The order of the low levels of CH₂⁶⁺ (line with spacings R and 3R/2, R = 1 bohr)

Two electrons move in the continuum around fixed nuclei: H(1), C and H(2) lie on a line in that order, with spacings R and 3R/2, where R = 1. In atomic units Ĥ = h₁ + h₂ + 1/r₁₂, with h = −∇²/2 − 1/r_H(1) − 6/r_C − 1/r_H(2). Energies omit the nuclear repulsion, 6/1 + 6/1.5 + 1/2.5 = 10.4. The point group is C∞v, of whose rotations about the z axis only multiples of 45° are used to sort the states. Levels are numbered 1¹Σ⁺, 2¹Σ⁺, … in each sector. How much of their order can be proved?

Bounds are rounded outwards (lower ones down, upper ones up). Gaps come from the printed numbers.

The states of h below −2.7 are counted by the eigenvalues above 1 of its Birman–Schwinger kernel. Expanding that in 1518 Sturmians, with a bound on the rest, shows that eigenvalue number 15 is at most 0.911, so there are only 14: 6×σ + 3×π + δ. Gaussian orbitals |i⟩ approximate those, and 5×σ + 3×π + δ more allow for correlation. Bounds on their residuals prove h ≥ Σ eᵢ|i⟩⟨i| − 2.7(1 − P), where P projects on all 27. These are the main ones used below, with their radius about the centre of charge, their mean inverse distance from each kind of centre (which shows where they sit) and their e:

orbital | √⟨r²⟩ | ⟨1/r_H(1)⟩ | ⟨1/r_C⟩ | ⟨1/r_H(2)⟩ | e
1σ | 0.296 | 1.00 | 6.00 | 0.67 | −19.669
2σ | 0.950 | 1.64 | 1.51 | 0.55 | −6.557
3σ | 1.01 | 0.68 | 1.50 | 0.94 | −6.051
1π | 0.875 | 0.87 | 1.55 | 0.62 | −5.978
4σ | 1.5 | 0.76 | 0.84 | 1.22 | −3.778

Without repulsion a configuration has its bare energy, the sum of its e. A state with an electron outside P is only known to lie above −19.669 − 2.7 = −22.369, a ceiling on every bound from these orbitals. Bazley's projection restores part of the repulsion: by Cauchy–Schwarz, 1/r₁₂ is at least the operator that is (Q r₁₂ Q)⁻¹ on a set Q of configurations and 0 elsewhere, so that replacement lowers every level. Here Q holds all 729 products, and the true Ĥ in the same space gives upper bounds (16 s). Each gap is relative to the level's distance below the one-electron ion at −19.667.

level | leading configuration (uncertified) | its bare energy | lower | upper | gap
1¹Σ⁺ | (1σ)² 99% | −19.669 − 19.669 = −39.338 | −36.015 | −35.731 | 1.8%
1³Σ⁺ | 1σ 2σ 96% | −19.669 − 6.557 = −26.226 | −24.985 | −24.965 | 0.38%
2¹Σ⁺ | 1σ 2σ 97% | −19.669 − 6.557 = −26.226 | −24.852 | −24.798 | 1.1%
2³Σ⁺ | 1σ 3σ 96% | −19.669 − 6.051 = −25.720 | −24.600 | −24.587 | 0.26%
3¹Σ⁺ | 1σ 3σ 95% | −19.669 − 6.051 = −25.720 | −24.453 | −24.405 | 1.0%
1³Π | 1σ 1π 98% | −19.669 − 5.978 = −25.647 | −24.332 | −24.315 | 0.37%
1¹Π | 1σ 1π 96% | −19.669 − 5.978 = −25.647 | −24.207 | −24.166 | 0.91%
3³Σ⁺ | 1σ 4σ 99% | −19.669 − 3.778 = −23.447 | −22.693 | −22.655 | 1.3%
4¹Σ⁺ | 1σ 4σ 97% | −19.669 − 3.778 = −23.447 | −22.668 | −22.622 | 1.6%

The same calculation puts every other level at −22.369 or above, so exactly 4·1 + 1·2 + 3·3 + 1·6 = 21 states lie lower, counting each level's spin and spatial degeneracy. The proved order is 1¹Σ⁺ < 1³Σ⁺ < 2¹Σ⁺ < 2³Σ⁺ < 3¹Σ⁺ < 1³Π < 1¹Π < {3³Σ⁺, 4¹Σ⁺}, with overlapping enclosures in braces.

Separate Temple–Lehmann bounds with correlated Gaussians narrow 1¹Σ⁺ to [−35.7418154, −35.7417998], 1³Σ⁺ to [−24.97219, −24.97005], 2¹Σ⁺ to [−24.80829, −24.80772], 3¹Σ⁺ to [−24.41017, −24.40949] and 1³Π to [−24.317841, −24.317289].

Where one configuration makes up at least half of both a triplet and a singlet of the same symmetry, the best of these enclosures test Hund's rule. The means are those of the pure configuration in each spin:

configuration | levels | ⟨r₁₂⟩ | ⟨1/r₁₂⟩ | singlet − triplet | lower level
1σ 2σ | 1³Σ⁺, 2¹Σ⁺ | 0.905, 0.865 | 1.32, 1.53 | [0.16176, 0.16447] | triplet
1σ 3σ | 2³Σ⁺, 3¹Σ⁺ | 1.01, 0.990 | 1.17, 1.43 | [0.17683, 0.19051] | triplet
1σ 1π | 1³Π, 1¹Π | 0.865, 0.817 | 1.40, 1.62 | [0.110289, 0.151841] | triplet
1σ 4σ | 3³Σ⁺, 4¹Σ⁺ | 1.48, 1.48 | 0.796, 0.828 | [−0.013, 0.071] | undecided